Lower bounds from smaller clusters, for charges (+4, −2, +1, −3) of masses (5, 3, 2, 1) in a plane

Four point charges move in a continuous plane, with H = Σ pᵢ²/2mᵢ + Σᵢ<ⱼ qᵢqⱼ/rᵢⱼ and ħ = 1. Particles 1 to 4 have charges +4, −2, +1, −3 and masses 5, 3, 2, 1. E is the bottom of the spectrum, at zero total momentum. Labels such as 12 name groups of particles. Bound E by splitting H.

Bounds are rounded outwards (lower ones down, upper ones up). Gaps, and percentages of them, come from the printed numbers.

If H is split into pieces, E is at least the sum of their ground energies. An attraction −g/r with kinetic energy νk²/2, where the momentum k is conjugate to the separation, has the ground energy −2g²/ν. An isolated pair has ν = 1/mᵢ + 1/mⱼ:
attracting pairs | g | ν | energy alone
12 | 8 | 8/15 | −240
14 | 12 | 1.2 | −240
23 | 2 | 5/6 | −9.6
34 | 3 | 1.5 | −12

Drop the repulsions (13, 24) and divide each particle's kinetic energy equally among its attractions. Rounded down, the pairs get ν₁₂ = 4/15; ν₁₄ = 0.6; ν₂₃ = 5/12; ν₃₄ = 0.75, so E ≥ −2[64/(4/15) + 144/0.6 + 4/(5/12) + 9/0.75] = −1003.2. Better, particle 1 gives all to 12; 2 gives all to 12; 3 gives 0.4 to 23 and 0.6 to 34; 4 gives all to 14. Then ν₁₂ = 8/15; ν₁₄ = 1; ν₂₃ = 0.2; ν₃₄ = 0.3, and E ≥ −2[64/(8/15) + 144/1 + 4/0.2 + 9/0.3] = −628.0.

At zero total momentum p₁ can be eliminated, and any combination Σcₙpₙ with cⱼ − cᵢ = 1 (and c₁ = 0) is conjugate to the separation of i and j. A semidefinite program picks
k₁₂ = p₂ + 0.379p₃ + 0.195p₄, ν₁₂ = 0.52
k₁₄ = 0.09p₂ + 0.212p₃ + p₄, ν₁₄ = 1.149
k₂₃ = −0.099p₂ + 0.901p₃ + 0.042p₄, ν₂₃ = 0.326
k₃₄ = −0.025p₂ − 0.765p₃ + 0.235p₄, ν₃₄ = 0.526
To three decimals, Σνk² is 0.533p₂² + 0.699p₃² + 1.198p₄² + 0.4p₂·p₃ + 0.401p₂·p₄ + 0.4p₃·p₄, and twice the kinetic energy is 0.533p₂² + 0.7p₃² + 1.2p₄² + 0.4p₂·p₃ + 0.4p₂·p₄ + 0.4p₃·p₄. Unrounded, the latter minus the former is positive semidefinite. So E ≥ −2[64/0.52 + 144/1.149 + 4/0.326 + 9/0.526] ≥ −555.6.

A triple can also keep part of a repulsion. Each takes a positive part of the kinetic form, which fixes its three ν (rounded here, with their shares of the isolated values; the rest of each is spent in triples that lack that pair). Its energy is at least inf (hφ)/φ for its Hamiltonian h and any φ > 0 (Barta). Here log φ is a polynomial of 255 terms in compactified distances, and Bernstein expansions verify the infimum. With optimized shares:
124: potential −7.04/r₁₂ − 10.68/r₁₄ + 6/r₂₄, with ν₁₂ = 0.4636 (87%), ν₁₄ = 1.0361 (86%), ν₂₄ = 1.1005 (83%). Its pair 14 alone would have −220.2, and the triple is above −291.72.
123: potential −0.96/r₁₂ − 2/r₂₃ + 1.84/r₁₃, with ν₁₂ = 0.06963 (13%), ν₂₃ = 0.31526 (38%), ν₁₃ = 0.17097 (24%). Its pair 12 alone would have −26.47, and the triple is above −27.83.
134: potential −1.32/r₁₄ − 3/r₃₄ + 2.16/r₁₃, with ν₁₄ = 0.1638 (14%), ν₃₄ = 0.7996 (53%), ν₁₃ = 0.3521 (50%). Its pair 34 alone would have −22.51, and the triple is above −26.39.
No attraction goes to 234. So E ≥ −291.72 − 27.83 − 26.39 ≥ −346.0.

From above, 200 correlated Gaussians give E ≤ −339.5, in ball arithmetic. Relative to that energy:
pieces | E ≥ | gap | seconds
pairs, equal shares | −1003.2 | 195% | –
pairs, tuned shares | −628.0 | 85% | –
pairs, mixed momenta | −555.6 | 64% | 0.03
triples | −346.0 | 1.9% | 160
Thus −346.0 ≤ E ≤ −339.5, from the row for triples. Triples close 97% of the gap that pairs leave.

The rest is uncertified. The triples' own trial energies add up to −343.1, so up to about 45% of their gap comes from bounding them, and the rest from the splitting. With the repulsions dropped, the best triples would give about −548. In the Gaussian state the repulsion is 22.4 (13) and 119 (24), or 65% of the pairs' gap of 216.1. Each triple's mean in that state exceeds its bound. The last column is the loss, relative to |E|, of the best splitting without that triple and its copies.
triple | mean | excess, over all copies | loss without it
124 | −289.40 | 2.32 | 43%
123 | −26.20 | 1.63 | 2.4%
134 | −23.97 | 2.42 | 5.6%

The relaxations' optimal ⟨1/r⟩, beside the Gaussian state's:
pairs | coupling | pairs' optimum | triples' optimum | Gaussians
12 | −8 | 61.5 | 52 | 53.0
13 | +4 | dropped | 6.9 | 5.59
14 | −12 | 41.8 | 31 | 30.6
23 | −2 | 24.5 | 8.6 | 5.82
24 | +6 | dropped | 19 | 19.9
34 | −3 | 22.8 | 8.8 | 5.98